A Landau-level droplet of twelve bosons at L = 19 with Coulomb repulsion: bounds from smaller clusters

Twelve bosons in the plane are restricted to one Landau level, with orbitals of angular momentum 0, 1, 2, … and total angular momentum L = 19, which leaves 460 states. A pair of relative angular momentum m (even) has the energy V_m = (2m − 1)!!/(2m)!!, which is 1/r in the lowest level, scaled. Bound the least interaction energy E.

Bounds are rounded outwards (lower ones down, upper ones up), the certificate's constant down, and the first term of each S(x) up. Gaps come from the printed numbers.

The energy is Σ V_m n_m, where n_m ≥ 0 is the mean number of pairs with that m, so conditions on the n_m bound it from below. The m of the 66 pairs sum to 12/2 times the part of L that isn't in the centre of mass, so Σ m n_m ≤ 12·19/2 = 114, a mean m ≤ 19/11. The optimum, on the convex hull of V_m, is n₀ = 9 and n₂ = 57, with V₀ = 1 and V₂ = 3/8, so E ≥ 9·1 + 57·(3/8) → 30.37.

The guiding-centre structure factor at wave number √x is a mean square. Averaged over directions, that says S(x) = 6 exp(x/2) + Σ n_m L_m(x) ≥ 0, with Laguerre's L_m. With the first term rounded up, that optimum has S(1.5) ≈ 12.71 + 9·1.000 + 57·(−0.875) ≈ −28.2. Imposing it at 19 points up to x = 5 gives 36.36, at n₀ ≈ 20.44, n₂ ≈ 34.11 and n₄ ≈ 11.44 (rounded afterwards). The rounded certificate is V_m ≥ 0.787 − 0.113 m + 0.213 L_m(1.5) for m = 0, 2, …, 18, so E ≥ 66·0.787 − 0.113·114 − 0.213·12.71 ≥ 36.35. The unrounded certificate, which isn't printed, proves the stronger 36.36.

Clusters give another bound. Let e_k(M) be the least energy of k particles with angular momentum M. Any k of the twelve have the same energy per pair as the whole, and a mean internal M ≤ 19(k − 1)/11, so the lower convex hull of e_k over all M ≤ 19 bounds that energy. Only M near the mean are listed, but the hull also takes in the others, bounded by diagonalization or by the hull for k − 1.
k = 3, mean M ≤ 38/11: for M = 0 to 8, e₃ ≥ 3, 3, 2.0625, 1.5937, 1.5937, 1.5395, 0.9897, 0.9897, 0.9259. The one internal state at M = 3 has (3 V₀ + 9 V₂)/4. The hull rests on M = 3 and 6, so E ≥ (66/3)·[(28/33)·1.5937 + (5/33)·0.9897] ≥ 33.04.
k = 4, mean M ≤ 57/11: for M = 1 to 10, e₄ ≥ 5.9999, 4.7499, 4.1249, 3.4999, 3.4999, 2.9901, 2.8753, 2.4446, 2.4446, 2.3707. The hull rests on M = 4 and 8, so E ≥ (66/6)·[(31/44)·3.4999 + (13/44)·2.4446] ≥ 35.06.
k = 5, mean M ≤ 76/11: for M = 2 to 11, e₅ ≥ 8.4374, 7.6562, 6.8749, 6.0937, 6.0172, 5.738, 5.028, 4.8664, 4.5121, 4.5121. The hull rests on M = 5 and 8, so E ≥ (66/10)·[(4/11)·6.0937 + (7/11)·5.028] ≥ 35.74.
k = 6, mean M ≤ 95/11: for M = 4 to 13, e₆ ≥ 11.2499, 10.3124, 9.3749, 9.3749, 8.6885, 8.2104, 7.7166, 7.596, 7.0676, 7.0676. The hull rests on M = 6 and 10, so E ≥ (66/15)·[(15/44)·9.3749 + (29/44)·7.7166] ≥ 36.44.
k = 7, mean M ≤ 114/11: for M = 6 to 15, e₇ ≥ 14.4374, 13.3437, 13.3437, 12.7041, 11.9225, 11.4976, 10.9796, 10.8929, 10.2357, 9.9086. The hull rests on M = 10 and 12, so E ≥ (66/21)·[(9/11)·11.9225 + (2/11)·10.9796] ≥ 36.93.
k = 8, mean M ≤ 133/11: for M = 8 to 17, e₈ ≥ 17.9999, 17.9999, 17.2333, 16.4379, 15.8266, 15.4703, 14.7701, 14.5257, 13.9843, 13.729. The hull rests on M = 12 and 14, so E ≥ (66/28)·[(21/22)·15.8266 + (1/22)·14.7701] ≥ 37.19.

From above, the best single configuration, in the orbitals 1¹⁰ 4¹ 5¹ (exponents are occupations), has n₀, n₂, …, n₁₄ ≈ 27.99, 27.09, 8.89, 1.97, 0.05, 0, 0, 0 and, from all its unrounded n_m, E ≤ 41.04. Diagonalization gives 23.23, 32.31, 6.86, 3.42, 0.17, 0.002, 4×10⁻⁵, 3×10⁻⁷ and E ≤ 38.04.
bound | largest matrix | E ≥ | gap/38.04 | time
pairs | 1 | 30.37 | 20% | –
pairs and S(x) | 1 | 36.36 | 4.4% | 4 ms
k = 3 | 10 | 33.04 | 13% | 10 ms
k = 4 | 23 | 35.06 | 7.8% | 10 ms
k = 5 | 37 | 35.74 | 6.0% | 10 ms
k = 6 | 110 | 36.44 | 4.2% | 20 ms
k = 7 | 300 | 36.93 | 2.9% | 60 ms
k = 8 | 230 | 37.19 | 2.2% | 30 ms

For L = 16 to 21, the best of these methods, rerun at each L, put E in [39.63, 40.34], [38.81, 39.66], [38.00, 38.77], [37.19, 38.04], [36.39, 37.11], [35.60, 36.69]. So it falls strictly on reaching L = 18 and 20, where the lowest state can't be a centre-of-mass excitation.